Certified correlations of the spin-½ Heisenberg chain of linear tetramers

Each cell n ∈ ℤ has spins aₙ, bₙ, cₙ and dₙ of length ½ (ħ = 1), and

H = Σₙ [aₙ·bₙ + cₙ·dₙ − 0.5 bₙ·cₙ + 0.5 dₙ·aₙ₊₁].

Bound the mean of O = cₙ·aₙ₊₁, averaged over n, in every ground state, and then other correlations.

Bounds, including those on probabilities, are rounded outwards (lower ones down, upper ones up). Widths and probabilities come from the printed bounds.

The spectrum of O runs from −0.75 to 0.25. A matrix-product state of bond dimension χ = 16 has energy at most U = −1.547639 per cell. A ground state of H is a trial state for H + tΣₙO, so if that operator's energy is at least L(t), then t⟨O⟩ ≥ L(t) − U.

For t = 0.25, that operator is the sum of the translates of

K = a₂·b₂ + c₂·d₂ − 0.5 b₂·c₂ + 0.15 d₁·a₂ + 0.35 d₂·a₃ + 0.25 c₂·a₃.

The sectors of K begin at −1.527 for total spin 0, −1.529 for 1, −0.550 for 2 and 0.5625 for 3. So ⟨O⟩ ≥ (−1.529 + 1.547639)/0.25 ≥ 0.074.

For t = −0.25, take

K = a₂·b₂ + 0.1 c₁·d₁ + 0.9 c₂·d₂ − 0.5 b₂·c₂ + 0.3 d₁·a₂ + 0.2 d₂·a₃ − 0.1 c₁·a₂ − 0.15 c₂·a₃.

The sectors of K begin at −1.578 for total spin ½, −1.470 for 3/2, −0.587 for 5/2 and 0.4375 for 7/2. So ⟨O⟩ ≤ (−1.578 + 1.547639)/(−0.25) ≤ 0.122.

Averaged over translations, any state's density matrix on the consecutive sites a₁, b₁, c₁, d₁, a₂, b₂, c₂, d₂, a₃, b₃, c₃ (written a₁…c₃) has equal marginals on its first and last seven spins. Minimizing the energy over all such matrices, at round values of t picked with hindsight from the optimization below, gives:

t | L(t) | ⟨O⟩
−0.05 | −1.55270 | ≤ 0.1013
−0.02 | −1.549631 | ≤ 0.0996
−0.01 | −1.548637 | ≤ 0.0998
0.01 | −1.546691 | ≥ 0.0948
0.02 | −1.545740 | ≥ 0.0949
0.05 | −1.54298 | ≥ 0.0931

With t optimized for each side (in places only coarsely), and shown rounded, the interval closes as follows. Each row rests on separate certificates, which are not printed. Widths are fractions of the operator's spectral range.

best cluster tried of each length, by L(0) | L(0) | best t found (lower, upper) | ⟨O⟩ | width | time
b₁…b₂ | −1.565 | 0.42, −0.59 | 0.020 to 0.159 | 14% | 0.1 s
d₁…a₃ | −1.5500 | 0.16, −0.189 | 0.077 to 0.132 | 5.5% | 0.06 s
c₁…a₃ | −1.54850 | 0.1035, −0.113 | 0.084 to 0.116 | 3.2% | 0.08 s
a₁…d₂ | −1.54850 | 0.103, −0.11 | 0.084 to 0.116 | 3.2% | 0.1 s
b₁…b₃ | −1.54779 | 0.043, −0.045 | 0.091 to 0.105 | 1.4% | 0.3 s
b₁…c₃ | −1.547694 | 0.0285, −0.028 | 0.0934 to 0.1014 | 0.80% | 2 s
a₁…c₃ | −1.547657 | 0.014, −0.01428 | 0.0950 to 0.0995 | 0.45% | 9 s

Without any U, a₁…c₃ allows −0.75 to 0.25; with U = −0.74999 (χ = 1), −0.570 to 0.25; with U = −1.516 (χ = 2), −0.010 to 0.180.

The same method bounds other means. The last two columns, from the density matrix that gives L(0) and from the trial state, are uncertified.

operator | spectral range | proved on a₁…c₃ | width | at L(0) | trial state
aₙ·bₙ | 1 | −0.7264 to −0.7244 | 0.20% | −0.7254 | −0.7254
bₙ·cₙ | 1 | 0.0773 to 0.0817 | 0.44% | 0.0795 | 0.0794
dₙ·aₙ₊₁ | 1 | −0.1173 to −0.1110 | 0.63% | −0.1142 | −0.1141
aₙ·cₙ | 1 | −0.0893 to −0.0840 | 0.53% | −0.0866 | −0.0865
cₙ·aₙ₊₁ | 1 | 0.0950 to 0.0995 | 0.45% | 0.0973 | 0.0972
aₙ·dₙ | 1 | 0.0734 to 0.0777 | 0.43% | 0.0756 | 0.0755
bₙ·aₙ₊₁ | 1 | 0.0152 to 0.0205 | 0.53% | 0.0179 | 0.0173
cₙ·bₙ₊₁ | 1 | −0.1132 to −0.1071 | 0.61% | −0.1102 | −0.1101
aₙ·aₙ₊₁ | 1 | −0.0186 to −0.0132 | 0.54% | −0.0159 | −0.0154

These averages over n have consequences. The spins aₙ and bₙ are entangled for at least some n, as −0.7244 < −0.25, the limit for separable states, and form a singlet with mean probability 97.4 to 97.7%.